Certifying the spin gap of a triangular bipyramid in the Hubbard model

The five sites have one orbital each, and the nine bonds are 1–2–3–4, 1–3, 1–4, 1–5, 2–4, 2–5 and 3–5. The Hamiltonian is H = −t Σ hᵢⱼ + U Σ nᵢ↑nᵢ↓, where hᵢⱼ = Σσ (c†ᵢσ cⱼσ + h.c.) hops along a bond. Here t = 1 and U = 3, so energies are in units of t.

For four electrons in this finite lattice model, E(S) is the lowest energy with total spin S. Which spin lies lowest, and by how much?

Bounds are rounded outwards (lower ones down, upper ones up). Gaps and percentages come from the rounded numbers.

The one-electron levels are −3.646, 0, 1 (twice) and 1.646, so four free electrons close a shell below a gap of 1.000.

S | multiplets | free electrons | E(S) ≤ (numerical eigenvector)
0 | 50 | −7.29 | −4.983
1 | 45 | −6.29 | −4.884
2 | 5 | −1.65 | −1.645

The trial states suggest Δ = E(1) − E(0) ≈ 0.099, but a positive lower bound on Δ needs a lower bound on E(1) above −4.983. We minimize ⟨H⟩ over moments for which ⟨A†B⟩ is a positive semidefinite matrix, and verify the dual solution in interval arithmetic. The sector enters as ⟨A†Z⟩ = 0 for Z = Σnᵢ − 4 and the total Sᶻ − S and S⁺, which annihilate a multiplet's top state. Operators that lead to an impossible sector are set to annihilate the state. Moments are averaged over the 12 permutations of the sites that preserve H. Rung 0 draws A and B from 1, cᵢσ, nᵢ, nᵢ↑nᵢ↓, cᵢ↑cᵢ↓ and the spins Sᵢ, and each later rung adds a family, all together with adjoints, spin-rotated images and i ↔ j.

rung | added | moments | seconds | E(0) ≥ | E(1) ≥ | Δ ≥ | Δ ≤
0 | – | 23 and 39 | 0.06 | −6.745 | −6.292 | −1.309 | 1.861
1 | nᵢ↓cᵢ↑ on the 5 sites | 30 and 53 | 0.08 | −5.724 | −4.992 | −0.009 | 0.840
2 | Sᶻᵢcⱼ↑ + S⁻ᵢcⱼ↓ on the 9 bonds | 55 and 109 | 0.1 | −5.192 | −4.917 | 0.066 | 0.308
3 | Sᶻᵢcₖ↑ + S⁻ᵢcₖ↓ on the one pair i, k two bonds apart | 58 and 118 | 0.1 | −5.096 | −4.907 | 0.076 | 0.212
4 | c†ⱼ↓cᵢ↑cᵢ↓ on the 9 bonds | 86 and 178 | 0.2 | −5.076 | −4.887 | 0.096 | 0.192
5 | nᵢcⱼ↑ on the 9 bonds | 117 and 239 | 0.3 | −5.011 | −4.885 | 0.098 | 0.127
6 | c†ᵢσ cⱼσ′ and cᵢσ cⱼσ′ on the 9 bonds | 121 and 252 | 0.5 | −5.008 | −4.885 | 0.098 | 0.124
7 | the spin-½ parts of c†cc, one factor per site, on the 10 connected triples | 142 and 309 | 1.9 | −4.984 | −4.885 | 0.098 | 0.100

Rung 2 is the first to prove Δ > 0, and the last bracket is 2.0% as wide as the expected gap. For the other spins, a certified diagonalization gives E(2) ≥ −1.646. So the ground state is a singlet, and these bounds put every other spin at least 0.098 higher. Here the sectors are small enough for verified Cholesky factorizations of H − E. With the numerical eigenvectors they give −4.9831 ≤ E(0) ≤ −4.9830 and −4.8841 ≤ E(1) ≤ −4.8840, so 0.0989 ≤ Δ ≤ 0.0991. The differences of each rung's two lower bounds, 0.732, 0.275, 0.189, 0.189, 0.126, 0.123 and 0.099 from rung 1 on, are only estimates. At rung 7, a rotation-invariant mixture with only ⟨S²⟩ ≥ 2 has 142 moments and gives E(1) ≥ −4.886, a loss of 0.001. Keeping Sᶻ = 1 but dropping the condition on S⁺ gives −4.885, with no loss at these digits.

Some uncertified moments at rung 7, beside the symmetry-averaged trial states', are:

moment | S = 0, optimum | S = 0, trial | S = 1, optimum | S = 1, trial
⟨Sᶻ₁⟩ | 0.000 | 0.000 | 0.160 | 0.160
⟨Sᶻ₄⟩ | 0.000 | 0.000 | 0.260 | 0.260
⟨h₁₂⟩ | 0.547 | 0.547 | 0.548 | 0.548
⟨h₁₄⟩ | 0.716 | 0.716 | 0.716 | 0.716
electrons per orbital at −3.646 | 1.929 | 1.929 | 1.929 | 1.929
electrons per orbital at 0.000 | 1.000 | 1.000 | 1.000 | 1.000
electrons per orbital at 1.000 | 0.514 | 0.514 | 0.521 | 0.521
electrons per orbital at 1.646 | 0.043 | 0.043 | 0.029 | 0.029

For other values of U the first rungs give these lower bounds on Δ.

U | E(0) ≤ | E(1) ≤ | difference | rung 1 | rung 2 | rung 3 | rung 4 | rung 5 | rung 6 | rung 7
−8 | −18.650 | −12.740 | 5.910 | 5.698 | 5.734 | 5.761 | 5.881 | 5.907 | 5.909 | 5.909
−2 | −9.562 | −7.624 | 1.938 | 1.901 | 1.914 | 1.922 | 1.936 | 1.936 | 1.937 | 1.937
1 | −6.343 | −5.740 | 0.603 | 0.589 | 0.597 | 0.599 | 0.602 | 0.602 | 0.602 | 0.602
2 | −5.549 | −5.273 | 0.276 | 0.224 | 0.258 | 0.265 | 0.275 | 0.275 | 0.275 | 0.275
4 | −4.694 | −4.564 | 0.130 | −0.043 | 0.080 | 0.094 | 0.122 | 0.129 | 0.129 | 0.129
8 | −3.937 | −3.768 | 0.169 | −0.233 | 0.071 | 0.096 | 0.148 | 0.167 | 0.168 | 0.168
16 | −3.271 | −3.148 | 0.123 | −0.388 | −0.011 | 0.026 | 0.097 | 0.118 | 0.121 | 0.122